A one-dimensional cluster A₅B with contact forces

The real line holds five bosons A of mass 1 and one particle B of mass 4. H = Σpᵢ²/2mᵢ + Σgᵢⱼδ(xᵢ − xⱼ) over 15 pairs (ħ = 1), where g(AA) = −1 and g(AB) = −1. Is A₅B stable, and where is the bottom E of its spectrum?

Decimal bounds, including those on the margin of stability, are rounded outwards (lower ones down, upper ones up). Percentages come from the printed bounds.

A pair of reduced mass μ has the cusp exp(−κ|x|), with κ = −μg: κ(AA) = 1 × 1/2 = 1/2 and κ(AB) = 1 × 4/5 = 4/5. So A₂ is bound at −½ × 1/2 × 1 = −1/4 and AB is bound at −½ × 4/5 × 1 = −2/5.

Hall–Post: the internal kinetic energy is the sum of the pairs' relative ones with weights (mᵢ + mⱼ)/9, and each weight divides that pair's energy. That gives E ≥ −10 × (1/4)/(2/9) − 5 × (2/5)/(5/9) = −297/20 = −14.8500.

Barta: E is at least the least Hψ/ψ of any positive ψ. The product ψ of the 15 cusps cancels every δ, and decays in each gap at the rate a = Σκ of the pairs spanning it. With vᵢ = −∂ᵢ ln ψ/mᵢ, the three orderings up to reflection have
ordering | a | v | Hψ/ψ = −Σ½mv² | probability
AAAAAB | 14/5, 23/5, 27/5, 26/5, 4 | −14/5, −9/5, −4/5, 1/5, 6/5, 1 | −98/25 − 81/50 − 8/25 − 1/50 − 18/25 − 2 = −43/5 | 23/93
AAAABA | 14/5, 23/5, 27/5, 26/5, 14/5 | −14/5, −9/5, −4/5, 1/5, 3/5, 14/5 | −98/25 − 81/50 − 8/25 − 1/50 − 18/25 − 98/25 = −263/25 | 230/651
AAABAA | 14/5, 23/5, 27/5, 23/5, 14/5 | −14/5, −9/5, −4/5, 1/5, 9/5, 14/5 | −98/25 − 81/50 − 8/25 − 2/25 − 81/50 − 98/25 = −287/25 | 260/651
The least value, in AAABAA, proves E ≥ −287/25 = −11.4800. The probabilities go as 1/Πa, and averaging gives E ≤ −73/7 ≤ −10.4285.

The v need not be a gradient. Squaring ∂ᵢ + mᵢvᵢ proves E ≥ −max Σ½mv² whenever the separation speeds of two neighbours, before and after their exchange, add up to at least −2g: 2 for AA and 2 for AB. The optimum rounds to this, with v reversed and negated in mirror images.
ordering | v | Σ½mv²
AAAAAB | −2.99, −1.99, −0.99, 0.01, 1.01, 1.24 | 10.52545
AAAABA | −2.87, −1.87, −0.87, 0.13, 0.75, 2.52 | 10.554
AAABAA | −2.75, −1.75, −0.75, 0.25, 1.63, 2.63 | 10.50565
In AAABAA, for instance, AA has 2 × 1 = 2, AB has 1 + 1 = 2 with AABAAA and BA has 1.38 + 0.62 = 2 with AAAABA. Hence E ≥ −10.554.

For an upper bound, let the rate in a gap depend freely on the two groups that it separates: a = 2.7 for A–A₄B, 4.6 for B–A₅, 4.6 for A₂–A₃B, 5.5 for AB–A₄ and 5.5 for A₃–A₂B.
ordering | probability | v | Σ½mv² | contacts Σga
AAAAAB | 0.2109 | −2.7, −1.9, −0.9, 0, 0.9, 1.15 | 8.905 | −2.7 − 4.6 − 5.5 − 5.5 − 4.6 = −22.9
AAAABA | 0.3594 | −2.7, −1.9, −0.9, 0, 0.7, 2.7 | 10.48 | −2.7 − 4.6 − 5.5 − 5.5 − 2.7 = −21
AAABAA | 0.4297 | −2.7, −1.9, −0.9, 0.225, 1.9, 2.7 | 11.41 | −2.7 − 4.6 − 5.5 − 4.6 − 2.7 = −20.1
The unrounded entries give E ≤ −10.4682, and sums of 3, 8 and 24 such functions, which lack in–out correlation between identical particles, give −10.4781, −10.4813 and −10.4829 (0.80 s).

Against E ≤ −10.4829, relative gaps are 42% for Hall–Post, 9.5% for Barta and 0.42% for the unrounded v, whose bound is −10.5265 (10 ms). Uncertified, the optimum's multipliers (and the trial state) give probability 0.460 (0.432) to AAABAA, 0.358 (0.358) to AAAABA and 0.182 (0.210) to AAAAAB, while ⟨δ⟩ is 1.29 (1.28) for AA and 1.63 (1.64) for AB.

The same bound on the fragments gives thresholds of at least −6.2169 for A + A₄B, −5 for B + A₅, at least −3.5092 for A₂ + A₃B, −29/10 for AB + A₄ and at least −2.4035 for A₃ + A₂B. So A₅B is stable, by at least 4.2660, or about 41% of |E|.